A two-electron CdTe quantum dot in a magnetic field

Two electrons move in a continuous plane with ħω₀ = 2 meV of parabolic confinement and a perpendicular field of 5 T. CdTe is modelled by one band with m* = 0.096, dielectric constant 10.2 and |g*| = 1.6, taking 1 hartree = 27211.4 meV and μ_B = 0.057884 meV/T as exact. Is the ground state a singlet or a triplet?

Bounds on ε, on energies and on the fields at which levels change order are rounded outwards (lower ones down, upper ones up). Percentages come from the printed bounds.

In meV, ½ħω_c = 0.057884 × 5/0.096 = 3.01479, ħω = √(2² + 3.01479²) = 3.61787, and the effective hartree is 27211.4 × 0.096/10.2² = 25.1086. So the relative motion is p² + r²/4 + λ/r with λ = √(25.1086/3.61787) = 2.63442. If λ/r raises its lowest level of angular momentum m by ε, the energy is 3.61787(2 + m + ε) − 3.01479m, less 1.6 × 0.057884 × 5 = 0.46307 for the triplets of odd m. Only m ≥ 0 can win.

In the free state, Bazley gives ε ≥ min(λ/⟨r⟩, 2), and first order ε ≤ λ⟨r⟩/(2m + 1). The tangent 1/r ≥ 3/2a − r²/2a³ leaves an oscillator.
m | ⟨r⟩ | Bazley | a | tangent | first order
0 | √(π/2) | 2.000 | 1.9 | 2.0798 + 1(√0.2318 − 1), so 1.561 | 3.302
1 | (3/2)√(π/2) | 1.401 | 2.3 | 1.7181 + 2(√0.5670 − 1), so 1.224 | 1.651
2 | (15/8)√(π/2) | 1.121 | 2.7 | 1.4636 + 3(√0.7323 − 1), so 1.030 | 1.239
3 | (35/16)√(π/2) | 0.960 | 3 | 1.3172 + 4(√0.8049 − 1), so 0.905 | 1.032
4 | (315/128)√(π/2) | 0.854 | 3.3 | 1.1975 + 5(√0.8534 − 1), so 0.816 | 0.903

Now let f be that state times n powers of r. Rayleigh–Ritz gives upper bounds, and the inner projection λ/r ≥ λ|g⟩⟨g|r|g⟩⁻¹⟨g|, on the functions g = (free Hamiltonian − energy)f, gives lower ones.
m | at λ = 0 | simple bounds | n = 8
0 | 7.236 | [14.471, 19.182] | [14.86764, 14.86765]
1 | 7.376 | [12.444, 13.349] | [12.68029, 12.68030]
2 | 8.442 | [12.497, 12.925] | [12.66951, 12.66952]
3 | 8.582 | [12.055, 12.316] | [12.18478, 12.18479]
4 | 9.648 | [12.737, 12.915] | [12.83541, 12.83542]
The tangent at a = 3.6 puts m = 5 above 12.496 even with the Zeeman term, and rises by about 0.39 for each further m. So the ground state is the m = 3 triplet, with the m = 2 singlet 0.48472 to 0.48474 meV higher. The simple bounds already decide among the listed m.

The first five m have these energies at other fields, where a higher m may lie lower.
B (T) | ħω | λ | m = 0 | m = 1 | m = 2 | m = 3 | m = 4
0 | √(4 + 0²) = 2.000 | 3.543 | [9.224, 9.225] | [9.814, 9.815] | [11.087, 11.088] | [12.648, 12.649] | [14.350, 14.351]
1.25 | √(4 + 0.7537²) = 2.137 | 3.428 | [9.727, 9.728] | [9.501, 9.502] | [10.240, 10.241] | [11.051, 11.052] | [12.241, 12.242]
2.5 | √(4 + 1.5074²) = 2.5044 | 3.166 | [11.044, 11.045] | [10.100, 10.101] | [10.483, 10.484] | [10.745, 10.746] | [11.636, 11.637]
7.5 | √(4 + 4.522²) = 4.945 | 2.253 | [19.188, 19.189] | [15.912, 15.913] | [15.715, 15.716] | [14.695, 14.696] | [15.318, 15.319]
10 | √(4 + 6.030²) = 6.353 | 1.988 | [23.586, 23.587] | [19.315, 19.316] | [19.028, 19.029] | [17.562, 17.563] | [18.245, 18.246]
15 | √(4 + 9.044²) = 9.263 | 1.646 | [32.276, 32.277] | [26.192, 26.193] | [25.868, 25.869] | [23.631, 23.632] | [24.545, 24.546]

These selected pairs of levels provably change order:
m | n | between (T) | width/upper end | time
0 and 1 | 2 | 0.56 and 2.63 | 79% | 0.28 s
0 and 1 | 3 | 0.8847 and 0.8908 | 0.68% | 0.30 s
0 and 1 | 4 | 0.88722 and 0.88725 | 0.0034% | 0.25 s
0 and 1 | 6 | 0.88722 and 0.88723 | 0.0011% | 0.22 s
1 and 3 | 8 | 3.74170 and 3.74171 | 0.00027% | 0.27 s
1 and 2 | 8 | 4.89835 and 4.89836 | 0.00020% | 0.26 s